Ground-state positivity for an Ising model with Dzyaloshinskii–Moriya terms on a single bond

Each site has a spin ½ with Pauli matrices X, Y, Z, and a string is a product of these. Without a trial state, bound ⟨O⟩ from below in every ground state, for
  (a) H = Z₁Z₂ + 2X₁Z₂ − 2Z₁X₂
    O = −X₁Z₂
  (b) H = 2Z₁Z₂ + X₁Z₂ − Z₁X₂
    O = Z₁X₂
  (c) H = Z₁Z₂ + X₁Z₂ − Z₁X₂
    O = −X₁Z₂
  (d) H = −3Z₁Z₂ + 2X₁Z₂ − 2Z₁X₂
    O = Z₁Z₂

Lower bounds are rounded down. Percentages come from the rounded numbers as printed.

(a) No operator A can lower a ground state's energy E₀, so ⟨A†[H, A]⟩ = ⟨A†(H − E₀)A⟩ ≥ 0. Write Re for the Hermitian part. Squares have nonnegative means in any state. A commutator with H has mean 0 in any eigenstate. Take
  A₁ = 10Z₁Z₂ + 3X₁Z₂ − 9X₁X₂
    [H, A₁] = 2iY₁ + 4iY₂
    Re(A₁†[H, A₁]) = −6Z₁Z₂ + 56X₁Z₂ + 12X₁X₂ + 58Z₁X₂
  A₂ = 9X₂ − 9iX₁Y₂ − 2iZ₁Y₂
    [H, A₂] = 18iZ₁Y₂ − 40X₂ + 36iX₁Y₂ − 8Z₂
    Re(A₂†[H, A₂]) = −720 − 242Z₁Z₂ − 684X₁Z₂ + 16Z₁X₂ + 72X₁X₂
  A₃ = 3 + 5Z₁Z₂ − 2Z₁X₂ + 4iY₁
    A₃†A₃ = 54 + 30Z₁Z₂ − 12Z₁X₂ + 40X₁Z₂ − 16X₁X₂
  i[H, Y₁]/2 = X₁Z₂ − 2Z₁Z₂ − 2X₁X₂, whose mean is 0
Let W = 4Re(A₁†[H, A₁]) + 3Re(A₂†[H, A₂]) + 22A₃†A₃ − 44(i[H, Y₁]/2), and compare it with O term by term:
operator | coefficient in W | in 992·O
X₁Z₂ | 4·56 + 3·(−684) + 22·40 − 44 = −992 | −992
Z₁Z₂ | 4·(−6) + 3·(−242) + 22·30 − 44·(−2) = −2 | 0
X₁X₂ | 4·12 + 3·72 + 22·(−16) − 44·(−2) = 0 | 0
Z₁X₂ | 4·58 + 3·16 + 22·(−12) = 16 | 0
1 | 3·(−720) + 22·54 = −972 | 0
So 992·O = W + 972 + 2Z₁Z₂ − 16Z₁X₂. As ⟨W⟩ ≥ 0 and no string's mean exceeds 1 in size, ⟨O⟩ ≥ (972 − 2 − 16)/992 = 477/496 ≥ 0.9616.

Numerically (uncertified) the mean is 0.970, of which the bound proves over 99%.

(b) Take
  A₁ = 5X₁ + 11iY₁X₂ − 3iY₁Z₂ − 8Z₂
    [H, A₁] = 20iY₁Z₂ − 34X₁ + 6Z₁ − 16iZ₁Y₂ − 10iY₁X₂
    Re(A₁†[H, A₁]) = −340 − 250Z₁Z₂ + 430X₁Z₂ − 160Y₁Y₂ + 552Z₁X₂ + 114X₁X₂
  A₂ = 8Y₂ − 17iZ₁Z₂ + 6iZ₁X₂ + 22iX₁X₂
    [H, A₂] = −32iZ₁X₂ − 34Y₂ − 16iX₁X₂ + 10Y₁ − 16iZ₁Z₂
    Re(A₂†[H, A₂]) = −544 − 460Z₁Z₂ − 706X₁Z₂ + 160Y₁Y₂ − 230Z₁X₂ − 60X₁X₂
  A₃ = 5 + 5Z₁Z₂ + 2X₁Z₂ − 2iY₂
    A₃†A₃ = 58 + 50Z₁Z₂ + 20X₁Z₂ − 20Z₁X₂ − 8X₁X₂
  i[H, Y₂]/2 = 2Z₁X₂ + X₁X₂ + Z₁Z₂, whose mean is 0
Let W = Re(A₁†[H, A₁]) + Re(A₂†[H, A₂]) + 13A₃†A₃ + 50(i[H, Y₂]/2):
operator | in W | in 162·O
Z₁X₂ | 552 − 230 + 13·(−20) + 50·2 = 162 | 162
Z₁Z₂ | −250 − 460 + 13·50 + 50 = −10 | 0
X₁Z₂ | 430 − 706 + 13·20 = −16 | 0
Y₁Y₂ | −160 + 160 = 0 | 0
X₁X₂ | 114 − 60 + 13·(−8) + 50 = 0 | 0
1 | −340 − 544 + 13·58 = −130 | 0
So 162·O = W + 130 + 10Z₁Z₂ + 16X₁Z₂. Thus ⟨O⟩ ≥ (130 − 10 − 16)/162 = 52/81 ≥ 0.6419.

Numerically the mean is 0.707, of which the bound proves 91%.

(c) Take
  A₁ = 10Z₁Z₂ + 2X₁Z₂ − 9X₁X₂
    [H, A₁] = 2iY₁ + 2iY₂
    Re(A₁†[H, A₁]) = −4Z₁Z₂ + 38X₁Z₂ + 4X₁X₂ + 38Z₁X₂
  A₂ = 9X₂ − 8iX₁Y₂ − 4iZ₁Y₂
    [H, A₂] = 18iZ₁Y₂ − 24X₂ + 18iX₁Y₂ − 8Z₂
    Re(A₂†[H, A₂]) = −432 − 258Z₁Z₂ − 354X₁Z₂ + 32Z₁X₂ + 64X₁X₂
  A₃ = 7 + 8Z₁Z₂ − 4Z₁X₂ + 5iY₁
    A₃†A₃ = 154 + 112Z₁Z₂ − 56Z₁X₂ + 80X₁Z₂ − 40X₁X₂
  i[H, Y₁]/2 = X₁Z₂ − Z₁Z₂ − X₁X₂, whose mean is 0
Let W = 10Re(A₁†[H, A₁]) + 4Re(A₂†[H, A₂]) + 9A₃†A₃ − 64(i[H, Y₁]/2):
operator | in W | in 380·O
X₁Z₂ | 10·38 + 4·(−354) + 9·80 − 64 = −380 | −380
Z₁Z₂ | 10·(−4) + 4·(−258) + 9·112 − 64·(−1) = 0 | 0
X₁X₂ | 10·4 + 4·64 + 9·(−40) − 64·(−1) = 0 | 0
Z₁X₂ | 10·38 + 4·32 + 9·(−56) = 4 | 0
1 | 4·(−432) + 9·154 = −342 | 0
So 380·O = W + 342 − 4Z₁X₂. Thus ⟨O⟩ ≥ (342 − 4)/380 = 169/190 ≥ 0.8894.

Numerically the mean is 0.894, of which the bound proves over 99%.

(d) Take
  A₁ = 6X₂ + 3iZ₁Y₂ − 11iX₁Y₂ + 6Z₁
    [H, A₁] = −36iZ₁Y₂ − 62X₂ + 12Z₂ + 24iX₁Y₂ − 24iY₁Z₂
    Re(A₁†[H, A₁]) = −744 + 474Z₁Z₂ − 970X₁Z₂ − 288Y₁Y₂ − 600Z₁X₂ − 204X₁X₂
  i[H, Y₁]/2 = −3X₁Z₂ − 2Z₁Z₂ − 2X₁X₂, whose mean is 0
  i[H, Y₂]/2 = −3Z₁X₂ + 2X₁X₂ + 2Z₁Z₂, whose mean is 0
Let W = Re(A₁†[H, A₁]) − 323(i[H, Y₁]/2) − 200(i[H, Y₂]/2):
operator | in W | in 720·O
Z₁Z₂ | 474 − 323·(−2) − 200·2 = 720 | 720
X₁Z₂ | −970 − 323·(−3) = −1 | 0
Y₁Y₂ | −288 | 0
Z₁X₂ | −600 − 200·(−3) = 0 | 0
X₁X₂ | −204 − 323·(−2) − 200·2 = 42 | 0
1 | −744 | 0
So 720·O = W + 744 + X₁Z₂ + 288Y₁Y₂ − 42X₁X₂. Thus ⟨O⟩ ≥ (744 − 1 − 288 − 42)/720 = 413/720 ≥ 0.5736.

Numerically the mean is 0.600, of which the bound proves 96%.